Handy–Bessis bounds for the potential 4/r + r⁴ inside a hard wall at r = 4 (three dimensions, ℓ = 0)

A particle in three dimensions has H = p² + V(r) inside a hard wall at r = 4, with V = 4/r + r⁴ and ħ = 2m = 1. Its angular momentum is ℓ = 0. Bound the lowest level of this sector, E₀.

Bounds, including derived ones, are rounded outwards (lower ones down, upper ones up). Widths and widening factors come from the printed numbers.

The reduced radial function u obeys −u″ + Uu = Eu, with U = V, and vanishes at the origin like r. The lowest state has no node, so μₜ = ∫rᵗ Gu dr, with G = r, are the moments of a positive measure. For a test function Gh, (H − E)Gh = GR with
  R = −h″ − 2r⁻¹h′ + (r⁴ + 4r⁻¹ − E)h.
At E = E₀, ∫GRu dr = −σh(4), where σ = r |u′| at r = 4. Taking h = rᵗ gives
  μₜ₊₄ − Eμₜ + 4μₜ₋₁ − t(t + 1)μₜ₋₂ + σ·4ᵗ = 0
With μ₀ = 1, in terms of E, μ₁, μ₋₁, μ₂, μ₃ and μ₄,
  σ = E − 4μ₋₁ − μ₄
  μ₅ = −4 − 4E + Eμ₁ + 18μ₋₁ + 4μ₄
  μ₆ = 6 − 16E − 4μ₁ + 64μ₋₁ + Eμ₂ + 16μ₄
  μ₇ = −64E + 12μ₁ + 256μ₋₁ − 4μ₂ + Eμ₃ + 64μ₄

Their Hankel matrix must be positive, also when weighted by 4r⁻¹ − 1. For instance,
  μ₃μ₅ − μ₄² = −4μ₃ − 4Eμ₃ + Eμ₁μ₃ + 4μ₃μ₄ + 18μ₃μ₋₁ − μ₄² ≥ 0
  μ₄μ₆ − μ₅² = −16 − 32E − 16E² + 8Eμ₁ + 8E²μ₁ + 38μ₄ + 16Eμ₄ + 144μ₋₁ + 144Eμ₋₁ − E²μ₁² − 4μ₁μ₄ − 8Eμ₁μ₄ − 36Eμ₁μ₋₁ + Eμ₂μ₄ − 80μ₄μ₋₁ − 324μ₋₁² ≥ 0
Where that fails, some h has R > 0 and is not negative at a wall, which the integral above forbids at E₀. At E = 6.4,
  h = r² − 5r + 6.5
  h′ = 2r − 5
  h″ = 2
  R = r⁶ − 5r⁵ + 6.5r⁴ − 6.4r² + 36r − 67.6 + 36r⁻¹
R is positive for 0 < r < 4, with minimum 0.22 at r ≈ 1.10. As h > 0 too, the local energy E + R/h exceeds E, and E₀ > 6.4 (Barta).
At E = 8.6,
  h = −r⁸ + 20r⁷ − 123r⁶ + 322r⁵ − 340r⁴ + 68r³ − 53.6r² + 154.4r + 79.38
  h′ = −8r⁷ + 140r⁶ − 738r⁵ + 1610r⁴ − 1360r³ + 204r² − 107.2r + 154.4
  h″ = −56r⁶ + 840r⁵ − 3690r⁴ + 6440r³ − 4080r² + 408r − 107.2
  R = −r¹² + 20r¹¹ − 123r¹⁰ + 322r⁹ − 331.4r⁸ − 108r⁷ + 1156.2r⁶ − 4226.8r⁵ + 9457.38r⁴ − 11604.8r³ + 7532.96r² − 2358.24r + 256.532 + 8.72r⁻¹
R is positive for 0 < r < 4, with minimum 0.044 at r ≈ 1.07. Also h > 0, so E₀ > 8.6.
At E = 10.5,
  h = r⁴ − 7.6r³ + 20r² − 19.7r + 4.1
  h′ = 4r³ − 22.8r² + 40r − 19.7
  h″ = 12r² − 45.6r + 40
  R = r⁸ − 7.6r⁷ + 20r⁶ − 19.7r⁵ − 6.4r⁴ + 83.8r³ − 260.4r² + 378.05r − 241.85 + 55.8r⁻¹
R is positive for 0 < r < 4, with minimum 0.29 at r ≈ 1.72. Here h(4) = 14.9, and h changes sign at r ≈ 0.279 and 2.11. Kept only where h < 0, so that hR < 0, the test function is a trial state of energy below E, so E₀ < 10.5.
At E = 8.74,
  h = r⁸ − 12.7r⁷ + 64r⁶ − 159.7r⁵ + 200r⁴ − 120.6r³ + 65.3r² − 49.7r − 15.3
  h′ = 8r⁷ − 88.9r⁶ + 384r⁵ − 798.5r⁴ + 800r³ − 361.8r² + 130.6r − 49.7
  h″ = 56r⁶ − 533.4r⁵ + 1920r⁴ − 3194r³ + 2400r² − 723.6r + 130.6
  R = r¹² − 12.7r¹¹ + 64r¹⁰ − 159.7r⁹ + 191.26r⁸ − 5.602r⁷ − 616.86r⁶ + 2313.278r⁵ − 5090.1r⁴ + 6645.044r³ − 5053.122r² + 2142.778r − 456.878 + 38.2r⁻¹
R is positive for 0 < r < 4, with minimum 0.067 at r ≈ 0.828. Here h(4) = 382.7, and h changes sign at r ≈ 2.37, so E₀ < 8.74.
The table has the best bounds found as more moments are used, each with an exactly checked h. Diagonalization guides the search for E. The interval's width is relative to the first excitation energy in this sector, E₁ − E₀ ≈ 8.17.

moments up to | matrix size | E₀ | width | seconds
r⁴ | 3 | ≥ 4.9 | — | 0.02
r⁶ | 4 | ≥ 6.6 | — | 0.03
r⁸ | 5 | [7.6, 10.0] | 0.29 | 0.03
r¹⁰ | 6 | [8.50, 9.00] | 0.061 | 0.04
r¹² | 7 | [8.63, 8.721] | 0.011 | 0.05
r¹⁴ | 8 | [8.676, 8.694] | 0.0022 | 0.05
r¹⁶ | 9 | [8.6814, 8.6847] | 4.0×10⁻⁴ | 0.07
r²⁰ | 11 | [8.68329, 8.683406] | 1.4×10⁻⁵ | 0.1
r²⁴ | 13 | [8.6833599, 8.6833637] | 4.7×10⁻⁷ | 0.2
r²⁸ | 15 | [8.68336191, 8.68336204] | 1.6×10⁻⁸ | 0.2

With moments up to r¹⁰: without the matrix weighted by 4r⁻¹ − 1, only E₀ ≥ −3.5 is found. Leaving out the sign of σ widens the interval to [8.22, 9.00], by a factor of 1.6.

Let E* be the lowest level for ℓ = 1. With test functions r² h, and now μₜ = ∫rᵗ r² u dr and σ = r² |u′| at r = 4,
  R = −h″ − 4r⁻¹h′ + (r⁴ + 4r⁻¹ − E)h
  μₜ₊₄ − Eμₜ + 4μₜ₋₁ − t(t + 3)μₜ₋₂ + σ·4ᵗ = 0
  σ = E − 4μ₋₁ − μ₄
  μ₅ = −4 − 4E + Eμ₁ + 20μ₋₁ + 4μ₄
  μ₆ = 10 − 16E − 4μ₁ + 64μ₋₁ + Eμ₂ + 16μ₄
At E = 10.7,
  h = r⁶ − 9r⁵ + 30r⁴ − 42.6r³ + 19.7r² − 1.6r + 9.8
  h′ = 6r⁵ − 45r⁴ + 120r³ − 127.8r² + 39.4r − 1.6
  h″ = 30r⁴ − 180r³ + 360r² − 255.6r + 39.4
  R = r¹⁰ − 9r⁹ + 30r⁸ − 42.6r⁷ + 9r⁶ + 98.7r⁵ − 401.2r⁴ + 935.82r³ − 1221.19r² + 862.72r − 308.26 + 45.6r⁻¹
R is positive for 0 < r < 4, with minimum 0.13 at r ≈ 1.92. Also h > 0, so E* > 10.7.
At E = 11.6,
  h = −r⁶ + 100r⁴ − 575r³ + 1220r² − 950r + 80
  h′ = −6r⁵ + 400r³ − 1725r² + 2440r − 950
  h″ = −30r⁴ + 1200r² − 3450r + 2440
  R = −r¹⁰ + 100r⁸ − 575r⁷ + 1231.6r⁶ − 954r⁵ − 1026r⁴ + 7070r³ − 19252r² + 26250r − 16928 + 4120r⁻¹
R is positive for 0 < r < 4, with minimum 4.4 at r ≈ 2.39. Here h(4) = 504, and h changes sign at r ≈ 0.0954 and 2.13, so E* < 11.6.
Moments up to r²⁸ put E* in [10.94513815, 10.94513832], and E* − E₀ in [2.26177611, 2.26177641].